The band edge of a layered potential

(a) A particle on the line has H = −d²/dx² + V (ħ²/2m = 1). V is periodic, and each period has layers of widths w = (1, 1/2, 1/2, 1) and heights h = (0, 2, 8, 6). Enclose the bottom E₀ of the spectrum.
(b) As in (a), with h = (0, 4, 8, 6).
(c) As in (a), with h = (0, 10, 8, 6).

Bounds are rounded outwards (lower ones down, upper ones up), the free gap is rounded down, and the rank-one test's sum is rounded up. Percentages come from the rounded numbers as printed.

(a) The bottom belongs to a periodic function, and H ≥ V + W′ − W² for any W. The mean of V is μ = (1 + 4 + 6)/3 = 11/3, an upper bound. With W′ = μ − V, W passes the interfaces at 0, 11/3, 9/2, 7/3, 0 plus a constant, so centring it gives E₀ ≥ 11/3 − (9/4)² = −67/48 > −1.40, no better than min V.

On one period −d²/dx² ≥ Δ(1 − |1⟩⟨1|), with Δ ≤ 4π²/(Σw)², the free gap, and |1⟩ the normalized constant. By Cauchy–Schwarz, H ≥ E if E < Δ and Σw/(h + Δ − E) ≤ Σw/Δ. Here 4π²/9 > 13/3 = Δ, and E = 15/8 passes the rank-one test: 24/59 + 12/107 + 12/251 + 24/203 ≤ 0.685 ≤ 9/13. So E₀ ≥ 15/8 > 1.87.

For an upper bound let g be periodic with mean zero and g″ = V − μ, so that ∫Vg = −∫g′². At depth t in each layer, the first-order correction is
  g = 2/9 + 9t/4 − 11t²/6: ∫g′² = 559/432, ∫g² = 23/40
  g = 23/36 − 17t/12 − 5t²/6: ∫g′² = 1477/864, ∫g² = 403/6912
  g = −5/18 − 9t/4 + 13t²/6: ∫g′² = 757/864, ∫g² = 8039/34560
  g = −31/36 − t/12 + 7t²/6: ∫g′² = 703/432, ∫g² = 133/360
In all ∫g′² = 793/144, ∫g² = 21347/17280 and ∫(V − μ)g² = −1087/3240. So 1 + (3/4)g gives E₀ ≤ 11/3 + (−3965/768 − 1087/5760)/(3 + 21347/30720) < 2.22.

So 1.87 ≤ E₀ ≤ 2.22, a gap of 24% of the depth below V's mean (1.48). Numerically (uncertified) E₀ ≈ 2.184. On the same scale the lower bounds −1.40 and 1.87 miss it by 242% and 21%, and the upper bounds 3.67 and 2.22 by 100% and 2.4%.

(b) The mean of V is μ = (2 + 4 + 6)/3 = 4, an upper bound. With W′ = μ − V, W passes the interfaces at 0, 4, 4, 2, 0 plus a constant, so centring it gives E₀ ≥ 4 − 2² = 0, no better than min V.

Here 4π²/9 > 13/3 = Δ, and E = 2 passes the rank-one test: 3/7 + 3/38 + 3/62 + 3/25 ≤ 0.676 ≤ 9/13. So E₀ ≥ 2.

At depth t in each layer, the first-order correction is
  g = 1/3 + 13t/6 − 2t²: ∫g′² = 49/36, ∫g² = 317/540
  g = 1/2 − 11t/6: ∫g′² = 121/72, ∫g² = 31/864
  g = −5/12 − 11t/6 + 2t²: ∫g′² = 37/72, ∫g² = 559/2160
  g = −5/6 + t/6 + t²: ∫g′² = 61/36, ∫g² = 79/270
In all ∫g′² = 21/4, ∫g² = 1691/1440 and ∫(V − μ)g² = −131/180. So 1 + (3/4)g gives E₀ ≤ 4 + (−315/64 − 131/320)/(3 + 1691/2560) = 23836/9371 < 2.544.

So 2.000 ≤ E₀ ≤ 2.544, a gap of 36% of the depth below V's mean (1.52). Numerically (uncertified) E₀ ≈ 2.4839. On the same scale the lower bounds 0.000 and 2.000 miss it by 163% and 32%, and the upper bounds 4.000 and 2.544 by 100% and 4.0%.

(c) The mean of V is μ = (5 + 4 + 6)/3 = 5, an upper bound. With W′ = μ − V, W passes the interfaces at 0, 5, 5/2, 1, 0 plus a constant, so centring it gives E₀ ≥ 5 − (5/2)² = −5/4 = −1.25, no better than min V.

Here 4π²/9 > 13/3 = Δ, and E = 11/5 passes the rank-one test: 15/32 + 15/364 + 15/304 + 15/122 ≤ 0.683 ≤ 9/13. So E₀ ≥ 11/5 = 2.2.

At depth t in each layer, the first-order correction is
  g = 2/3 + 23t/12 − 5t²/2: ∫g′² = 349/144, ∫g² = 149/216
  g = 1/12 − 37t/12 + 5t²/2: ∫g′² = 559/288, ∫g² = 1043/6912
  g = −5/6 − 7t/12 + 3t²/2: ∫g′² = 31/288, ∫g² = 12631/34560
  g = −3/4 + 11t/12 + t²/2: ∫g′² = 301/144, ∫g² = 199/1080
In all ∫g′² = 105/16, ∫g² = 8009/5760 and ∫(V − μ)g² = −509/360. So 1 + g gives E₀ ≤ 5 + (−105/16 − 509/360)/(3 + 8009/5760) = 80501/25289 < 3.19.

So 2.20 ≤ E₀ ≤ 3.19, a gap of 50% of the depth below V's mean (1.98). Numerically (uncertified) E₀ ≈ 3.023. On the same scale the lower bounds −1.25 and 2.20 miss it by 216% and 42%, and the upper bounds 5.00 and 3.19 by 100% and 8.4%.